Two-sided bounds on the two lowest singlet M = 0⁺ levels of charges −1, −1, +5/4 with masses 1, 1, ∞ in a plane

Particles 1, 2 and 3 have charges −1, −1, +5/4 and masses 1, 1, ∞, and move in a continuous plane, with 1/r potentials. The first two are identical, with spin ½. With ħ = 1,
H = p₁²/2 + p₂²/2 − 1.25/r₁ − 1.25/r₂ + 1/r₁₂,
where r₁ and r₂ are measured from particle 3.
The singlet M = 0⁺ sector has angular momentum 0, even parity under reflection and symmetry in the positions of 1 and 2. Its continuum starts at E∞ = −3.125, the 1s energy of the pair (1, 3). Enclose its lowest levels E₁ ≤ E₂, relative to the binding energies Bₖ = E∞ − Eₖ.

Bounds and the final ranges are rounded outwards (lower ends down, upper ends up). Gaps, shortfalls and percentages in the text come from the printed numbers, unless stated otherwise.

Dropping the repulsion. Removing the positive term 1/r₁₂ lowers every level and leaves the hydrogenic energies −0.78125/(n₁ − ½)² − 0.78125/(n₂ − ½)², of which those with both particles above 1s lie in the continuum. So E₁ ≥ −6.25000 (1s²), E₂ ≥ −3.47223 (1s2s), E₃ ≥ −3.25000 (1s3s) and E₄ ≥ −3.18878 (1s4s). These products are symmetrized. The radial functions begin 1s ∝ exp(−2.5r), 2s ∝ (1 − (5/3)r) exp(−(5/6)r), 3s ∝ (1 − 2r + 0.5r²) exp(−0.5r) and 4s ∝ (1 − (15/7)r + 0.765r² − 0.0607r³) exp(−(5/14)r).

Bazley's projection. Part of the repulsion can be put back: summed over the lowest j of these states, Cauchy–Schwarz gives 1/r₁₂ ≥ Σ |m⟩(D⁻¹)ₘₙ⟨n| with Dₘₙ = ⟨m|r₁₂|n⟩. For 1s², 1s2s, 1s3s and 1s4s,
D ≈ [0.589, −0.153, −0.0644, −0.0378; −0.153, 2.82, −0.893, −0.385; −0.0644, −0.893, 7.61, −2.19; −0.0378, −0.385, −2.19, 14.8],
D⁻¹ ≈ [1.73, 0.105, 0.0303, 0.0116; 0.105, 0.379, 0.0504, 0.0176; 0.0303, 0.0504, 0.144, 0.0227; 0.0116, 0.0176, 0.0227, 0.0714],
whose diagonal keeps 59%, 70%, 73% and 71% of their mean repulsions 2.95, 0.540, 0.196 and 0.101. Adding such a matrix, unrounded, to the j energies and diagonalizing gives the bounds below. States left out keep their energies, and are named in brackets where they set a bound.
j | up to | E₁ ≥ | E₂ ≥ | E₃ ≥
1 | 1s² | −4.55235 | −3.47223 (1s2s) | −3.25000 (1s3s)
2 | 1s2s | −4.53412 | −3.25000 (1s3s) | −3.18878 (1s4s)
3 | 1s3s | −4.53047 | −3.18878 (1s4s) | −3.16359 (1s5s)
4 | 1s4s | −4.52916 | −3.16359 (1s5s) | −3.15083 (1s6s)
5 | 1s5s | −4.52853 | −3.15083 (1s6s) | −3.15039
6 | 1s6s | −4.52819 | −3.15039 | −3.14350 (1s7s)
7 | 1s7s | −4.52799 | −3.15039 | −3.13889 (1s8s)

Temple and Lehmann. Take the bound on E₃ as ρ = −3.13889. No level lies between E₂ and ρ, so (H − E₂)(H + 3.13889) ≥ 0. Any ψ with ⟨H⟩ < −3.13889 and variance σ² then gives E₂ ≥ ⟨H⟩ − σ²/(−3.13889 − ⟨H⟩). Temple's bound uses the second Rayleigh–Ritz function, and Lehmann's the function that maximizes the right-hand side, among
ψ = P(Ω) exp(−2.5r₁ − 0.55r₂) + P(Ω − 2) exp(−3.8r₁ − 3.8r₂) + (1 ↔ 2),
where each P(n) is a polynomial of degree n in r₁, r₂, r₁₂ (absent for n < 0). In a plane 1/r isn't square-integrable, so ‖Hψ‖ is finite only if the poles cancel. P is therefore restricted so that each term has the logarithmic slopes −2.5 in r₁, −2.5 in r₂ and 1 in r₁₂ at every contact where it doesn't vanish. The first that qualifies is, to three digits,
(1 − 1.95r₂ + r₁₂ − 1.95r₂r₁₂) exp(−2.5r₁ − 0.55r₂) + (1 ↔ 2).
For φ = exp(−2.5r₁ − 0.55r₂), with θᵢ the angle at particle i,
Hφ/φ ≈ −3.27625 − 0.975/r₂ + 1/r₁₂,
[H, r₁₂]φ/φ ≈ −1/r₁₂ + 2.5 cos θ₁ + 0.55 cos θ₂,
so a factor 1 + r₁₂ cancels φ's pole at r₁₂ = 0. The table gives the Ritz upper bound, that function's variance, the two lower bounds, and the gap from Lehmann to Ritz.
Ω | terms | Ritz | σ² | Temple | Lehmann | gap/B₂ | seconds
2 | 2 | −0.989 | 8.68 | – | – | – | 0.07
3 | 9 | −3.138 | 0.0410 | – | – | – | 0.2
4 | 22 | −3.143 | 0.0123 | −6.2 | −3.47 | 16 | 0.3
5 | 44 | −3.1451 | 5.91e-4 | −3.241 | −3.182 | 1.8 | 0.5
6 | 76 | −3.14539 | 2.23e-4 | −3.180 | −3.1545 | 0.44 | 1
7 | 119 | −3.14548 | 6.36e-5 | −3.1552 | −3.1477 | 0.11 | 2
8 | 175 | −3.14550 | 2.61e-5 | −3.1495 | −3.1466 | 0.054 | 3
9 | 245 | −3.14550 | 1.06e-5 | −3.1472 | −3.14605 | 0.027 | 6
Up to Ω = 3 the Ritz value exceeds −3.13889, so no lower bound is given. Interval arithmetic certifies −3.14605 ≤ E₂ ≤ −3.14550, and the upper bound gives the scale B₂ ≈ 0.02050.

What mattered for E₂. With the space at Ω = 7 restricted in one way at a time, the unrounded bounds lie this far from the unrounded Ritz value at Ω = 9, in units of B₂:
restriction | terms | Ritz above | Lehmann below
full space | 119 | 0.0013 | 0.11
without exp(−3.8r₁ − 3.8r₂) | 97 | 0.0032 | 2.6
Lifting the cusp conditions, at the price of an infinite variance, takes the Ritz excess from 0.019 to 0.012 at Ω = 5 (69 terms), from 0.0056 to 0.0031 at Ω = 6 (106 terms) and from 0.0013 to 7.2e-4 at Ω = 7 (154 terms).

Level 1. The lower bound on E₂, rounded down, now serves as ρ = −3.147, with
ψ = P(Ω) exp(−2.5r₁ − 2.5r₂) + P(Ω − 2) exp(−9.3r₁ − 9.3r₂) + (1 ↔ 2). Its first term has Hφ/φ ≈ −6.25 + 1/r₁₂.
Ω | terms | Ritz | σ² | Temple | Lehmann | gap/B₁ | seconds
1 | 1 | −3.79 | 0.878 | −5.2 | −5.2 | 1.8 | 0.01
2 | 2 | −3.79 | 1.07 | −5.5 | −5.1 | 1.7 | 0.01
3 | 6 | −3.903 | 0.0992 | −4.04 | −4.002 | 0.13 | 0.02
4 | 14 | −3.905 | 0.0543 | −3.977 | −3.943 | 0.049 | 0.06
5 | 28 | −3.90625 | 0.00425 | −3.9119 | −3.9087 | 0.0031 | 0.1
7 | 77 | −3.906292 | 1.07e-4 | −3.90644 | −3.906371 | 1.0e-4 | 0.4
9 | 160 | −3.9062924 | 2.27e-5 | −3.906323 | −3.906311 | 2.4e-5 | 2
11 | 285 | −3.9062924 | 8.75e-6 | −3.906304 | −3.9062995 | 9.1e-6 | 7
So −3.9062995 ≤ E₁ ≤ −3.9062924, and the upper bound gives the scale B₁ ≈ 0.7813.

Uncertified moments of three trial functions for E₁:
function | Ritz, Ω = 3 | Lehmann, Ω = 3 | Ritz, Ω = 11
⟨r₁⟩ = ⟨r₂⟩ | 0.5853 | 0.6199 | 0.5869
⟨r₁₂⟩ | 0.9304 | 0.9902 | 0.9350
⟨1/r₁₂⟩ | 1.769 | 1.672 | 1.767

Where the slack in E₁ is. By quadrature, each range of the larger distance holds these shares of the Ritz function's probability and variance:
max(r₁, r₂) | probability at Ω = 7 | σ² at Ω = 3 | σ² at Ω = 7
below 0.1 | 0.2% | 4.8% | 60.4%
0.1 to 0.3 | 7.2% | 44.8% | 19.2%
0.3 to 0.9 | 55.3% | 45.9% | 13.5%
0.9 to 2 | 34.1% | 3.8% | 6.0%
above 2 | 3.2% | 0.7% | 0.9%

Bazley's slack. At j = 7, with an eigenvector of about 0.997 1s² − 0.074 1s2s − 0.020 1s3s − 0.0089 1s4s + …, the bound E₁ ≥ −4.52799 falls short of the best upper bound by 0.80 B₁. By the unrounded bounds, adding the single state 2s² recovers 0.011% of the shortfall, 2p² 0.10% and 2s3s 0.0020%. These gains needn't add, and these states together recover 0.15%.

What follows. Far out, the outer particle feels −0.25/r, so B = 0.03125/ν² defines an effective quantum number ν. The last 3 columns show how far each lower bound falls short of the best upper one, divided by that level's scale.
k | Bₖ | ν | no repulsion | Bazley | Lehmann
1 | 0.7812924 to 0.7812995 | 0.199 to 0.200 | 3.0 | 0.80 | 9.1e-6
2 | 0.02050 to 0.02105 | 1.21 to 1.24 | 16 | 0.24 | 0.027